Lowest energy at 10 flux quanta per cell in a square lattice with plane group p4mm

A spinless charge in the infinite plane has H = (−i∇ − A)² + V, with

V = 0.3 C₁ − 0.2 C₂
C₁ = cos 2x cos y + cos x cos 2y
C₂ = cos 2x cos 2y

Lengths are in units of a/2π and energies of (2πħ/a)²/2m, for a square of side a. Reciprocal vectors G = (h, j) have integer entries, and |G|² = h² + j². The field B = curl A is uniform, and B times the cell's area is 2π × 10. Bound the bottom E₀ of the spectrum.

Bounds are rounded outwards (lower ones down, upper ones up) unless marked ≈, and the factors exp(−X/2) and √(1 − exp(−X)) below are rounded up. Percentages come from the printed numbers.

The cell's area is 4π², so B ≈ 1.591549, and without V the Landau levels are (2n + 1)B. Term by term, V ≥ v = −(0.3×2 + 0.2×1) = −0.8. Hence E₀ ≥ B + v ≥ 0.791. By the diamagnetic inequality, E₀ is also at least its value with no field, which plane waves put above −0.011. To mix the two, let K = (−i∇ − A)² ≥ B and write H = 0.9K + (0.1K + V). The bracket is at least the bottom of −0.1∇² + V, which plane waves put above −0.210. So E₀ ≥ 0.9B − 0.210 ≥ 1.222, better than either.

Let P project on the lowest Landau level. It turns a wave exp(iG·r) into exp(−X/2) times a unitary, with X = |G|²/2B. These are the waves of V and V²:

wave | G² | sum of coefficients' sizes ≤ | X | exp(−X/2) ≤
C₁ | 5 | 2 | 1.571 | 0.456
C₂ | 8 | 1 | 2.513 | 0.285
C₃ = cos x + cos y | 1 | 2 | 0.314 | 0.855
C₄ = cos x cos y | 2 | 1 | 0.628 | 0.731
C₅ = cos 2x + cos 2y | 4 | 2 | 1.257 | 0.534
C₆ = cos 3x + cos 3y | 9 | 2 | 2.827 | 0.244
C₇ = cos 3x cos y + cos x cos 3y | 10 | 2 | 3.142 | 0.208
C₈ = cos 4x + cos 4y | 16 | 2 | 5.0265 | 0.082
C₉ = cos 4x cos y + cos x cos 4y | 17 | 2 | 5.34 | 0.070
C₁₀ = cos 3x cos 3y | 18 | 1 | 5.65 | 0.060
C₁₁ = cos 4x cos 2y + cos 2x cos 4y | 20 | 2 | 6.28 | 0.044
C₁₂ = cos 4x cos 3y + cos 3x cos 4y | 25 | 2 | 7.85 | 0.020
C₁₃ = cos 4x cos 4y | 32 | 1 | 10.1 | 0.007

So ‖PVP‖ ≤ 0.6×0.456 + 0.2×0.285 = 0.3306. Each wave leaks out of the level with amplitude √(1 − exp(−X)), so the squared coupling to higher levels is at most (0.6×0.891 + 0.2×0.959)² ≤ 0.528. It's also at most ‖PV²P‖, and
V² = 0.055 − 0.03 C₃ + 0.045 C₄ + 0.0225 C₅ − 0.03 C₆ + 0.045 C₇ + 0.0325 C₈ − 0.03 C₉ + 0.045 C₁₀ + 0.0225 C₁₁ − 0.03 C₁₂ + 0.01 C₁₃
makes that at most 0.055 + 0.06×0.855 + 0.045×0.731 + 0.045×0.534 + 0.06×0.244 + 0.09×0.208 + 0.065×0.082 + 0.06×0.07 + 0.045×0.06 + 0.045×0.044 + 0.06×0.02 + 0.01×0.007 ≤ 0.213. The two blocks of H are at least B − 0.3306 ≥ 1.2609 and 3B + v ≥ 3.9746. The 2×2 matrix with that diagonal and squared coupling 0.213 gives E₀ ≥ 1.184, which is no improvement. From above, the level's Gaussian state damps each wave by exp(−X). Centred at (1, 1)π, where C₁ ≈ −2.00 and C₂ ≈ 1.00, it gives E₀ ≤ 1.451.

The unitaries for (1, 0) and (0, 1) commute up to exp(±2πi × 1/10), so they reduce to 10×10 clock and shift matrices, times phases exp(iθ₁) and exp(iθ₂). Now let P keep N levels. At each θ, Ritz's method gives an upper bound. Any E < (2N + 1)B + v is a lower one if no eigenvalue falls below it on subtracting [PV²P − (PVP)²]/[(2N + 1)B + v − E] (Schur). The best state's energy is stationary in θ, so a grid of half-spacing δ misses it by at most ½Σ|V(G)|(|h| + |j|)²δ² ≈ 4.30δ², an allowance that the lower bounds include.

N | (2N + 1)B + v | E₀ ≥ | E₀ ≤ | width/(B − E₀) | allowance for θ | time
1 | 3.97 | 1.397 | 1.441 | 25% | 0.00015 | 2.2 s
2 | 7.16 | 1.414 | 1.427 | 7.5% | 0.00015 | 3.4 s
4 | 13.52 | 1.41742 | 1.41835 | 0.53% | 0.00015 | 4.4 s
8 | 26.26 | 1.41752 | 1.41768 | 0.092% | 0.00015 | 16 s

So 1.41752 ≤ E₀ ≤ 1.41768, and the lattice lowers the energy by between 0.17386 and 0.17403. The lowest level's upper bound alone finds 87% of the proved 0.17386. At other fields:

flux quanta | B | E₀ | B − E₀
0 | 0 | [−0.011, −0.010] | [0.010, 0.011]
5 | 0.7958 | [0.705, 0.706] | [0.089, 0.091]
10 | 1.591549 | [1.41752, 1.41768] | [0.17386, 0.17403]
20 | 3.1831 | [2.837, 2.838] | [0.345, 0.347]